Young-diagram inequalities for an SU(3) strip with five sites, two triangles and one hexagon per cell

For each n ∈ ℤ, the sites aₙ, bₙ, cₙ, dₙ and fₙ have three states (colours), P swaps two sites, and

H = Σₙ [P(aₙ, bₙ) + 2 [P(aₙ, dₙ) + P(dₙ, aₙ₊₁)] + P(bₙ, cₙ) + P(bₙ, dₙ) + P(dₙ, bₙ₊₁) + P(cₙ, fₙ) + P(fₙ, cₙ₊₁)].

Bound the ground-state energy per cell, e, in exact rationals.

Bounds and percentage ranges are rounded outwards (lower ends down, upper ends up), but values after ≈ are rounded to the nearest. The gap and percentages come from the printed bounds.

Averaged over n, let x = ⟨P(aₙ, bₙ)⟩, y = ⟨P(aₙ, dₙ) + P(dₙ, aₙ₊₁)⟩/2, z = ⟨P(bₙ, cₙ)⟩, u = ⟨P(bₙ, dₙ) + P(dₙ, bₙ₊₁)⟩/2 and v = ⟨P(cₙ, fₙ) + P(fₙ, cₙ₊₁)⟩/2, so that e = x + 4y + z + 2u + 2v. A block here is two groups of sites, with one coupling inside each and one between them. The sum P(A) of all swaps in a group equals Σ(column − row) over the boxes of its Young diagram, which has at most three rows and is written by row lengths. The swaps across are P(A; B) = P(A ∪ B) − P(A) − P(B), and α⊗β → γ gives the diagrams of A, B and A ∪ B. A block's lowest level, averaged over its images under the lattice's symmetries, is a linear inequality on the means, and a linear program combines these.

Single bonds give x ≥ −1, y ≥ −1, z ≥ −1, u ≥ −1 and v ≥ −1, so e ≥ −1 − 4 − 1 − 2 − 2 = −10. Such blocks of three gain nothing in x, y, z, u and v alone.

Blocks of four sites:
- P(d₁, b₂, d₂; a₂) is least for [21]⊗[1] → [211], at −2 − 0 = −2, so x + 2y ≥ −2 (the last optimum had −3).
- P(d₁, d₂; a₂, b₂) is least for [11]⊗[2] → [211], at −2 + 1 − 1 = −2, tied with [2]⊗[11] → [211] and [2]⊗[2] → [22], so y + u ≥ −1 (was −2).
- P(f₁, b₂, f₂; c₂) is least for [21]⊗[1] → [211], at −2 − 0 = −2, so z + 2v ≥ −2 (was −3).
Then e = (x + 2y) + 2(y + u) + (z + 2v) ≥ −2 − 2 − 2 = −6. An optimal point is x = 0, y = −1, z = −1, u = 0, v = −1/2. Such blocks of five or six gain nothing in x, y, z, u and v alone.

All two-group blocks of up to six among seven consecutive sites (ordered a₁, b₁, c₁, d₁, f₁, a₂, …), with 21 unknowns, stay at −6.

From above, take products of antisymmetrized blocks. A swap is −1 inside one, and between blocks its mean is the chance of equal colours. Periods of 1 and 2 cells were searched.
- Single sites, repeated every cell: give colour 1 to a₁, c₁, colour 2 to b₁, f₁ and colour 3 to d₁. Then x = 0, y = 0, z = 0, u = 0 and v = 0, so e ≤ 0.
- Pairs, repeated every two cells: antisymmetrize b₁c₁ in colours {1, 2}, d₁a₂ in colours {2, 3}, b₂c₂ in colours {1, 2} and d₂a₃ in colours {1, 3}; give colour 3 to f₁, f₂. Then x = 1/4, y = (−2×1 + 2×1/4)/4 = −3/8, z = −1, u = 1/4 and v = 0, so e ≤ −7/4 = −1.75.
- Up to three sites, repeated every two cells: antisymmetrize a₁b₁d₁ in a singlet, c₁f₁ in colours {1, 2}, a₂b₂d₂ in a singlet and c₂f₂ in colours {1, 3}. Then x = −1, y = (2×1/3 − 2×1)/4 = −1/3, z = 1/3, u = (−2×1 + 2×1/3)/4 = −1/3 and v = (−2×1 + 2×1/4)/4 = −3/8, so e ≤ −41/12 ≈ −3.4167.

Numerically, weighted clusters of 9 sites certify e ≥ −5.490 (0.3 s for the best cluster tried), and a matrix-product state of bond dimension 32 certifies e ≤ −4.539 (6 s). The gap between the rational bounds −6 and −41/12 is 2.58, about 33% of the best upper bound's depth below the infinite-temperature energy of 10/3. By the numerical bounds, the rational lower bound's own error is 19 to 57% of that gap.

The matrix-product state has x = −0.891, y = −0.441, z = −0.115, u = −0.282 and v = −0.603 (uncertified).

With coupling J on the x, z, u and v bonds, e = Jx + 4y + Jz + 2Ju + 2Jv. Other blocks then matter too:
- P(d₁, a₂, d₂; b₂) is least for [21]⊗[1] → [211], at −2 − 0 = −2, so x + 2u ≥ −2.

J | optimal x, y, z, u, v | e ≥
0 to 1 | 0, −1, 0, 0, −1 | −4 − 2J
1 to 8 | −1, −1/2, 0, −1/2, −1 | −2 − 4J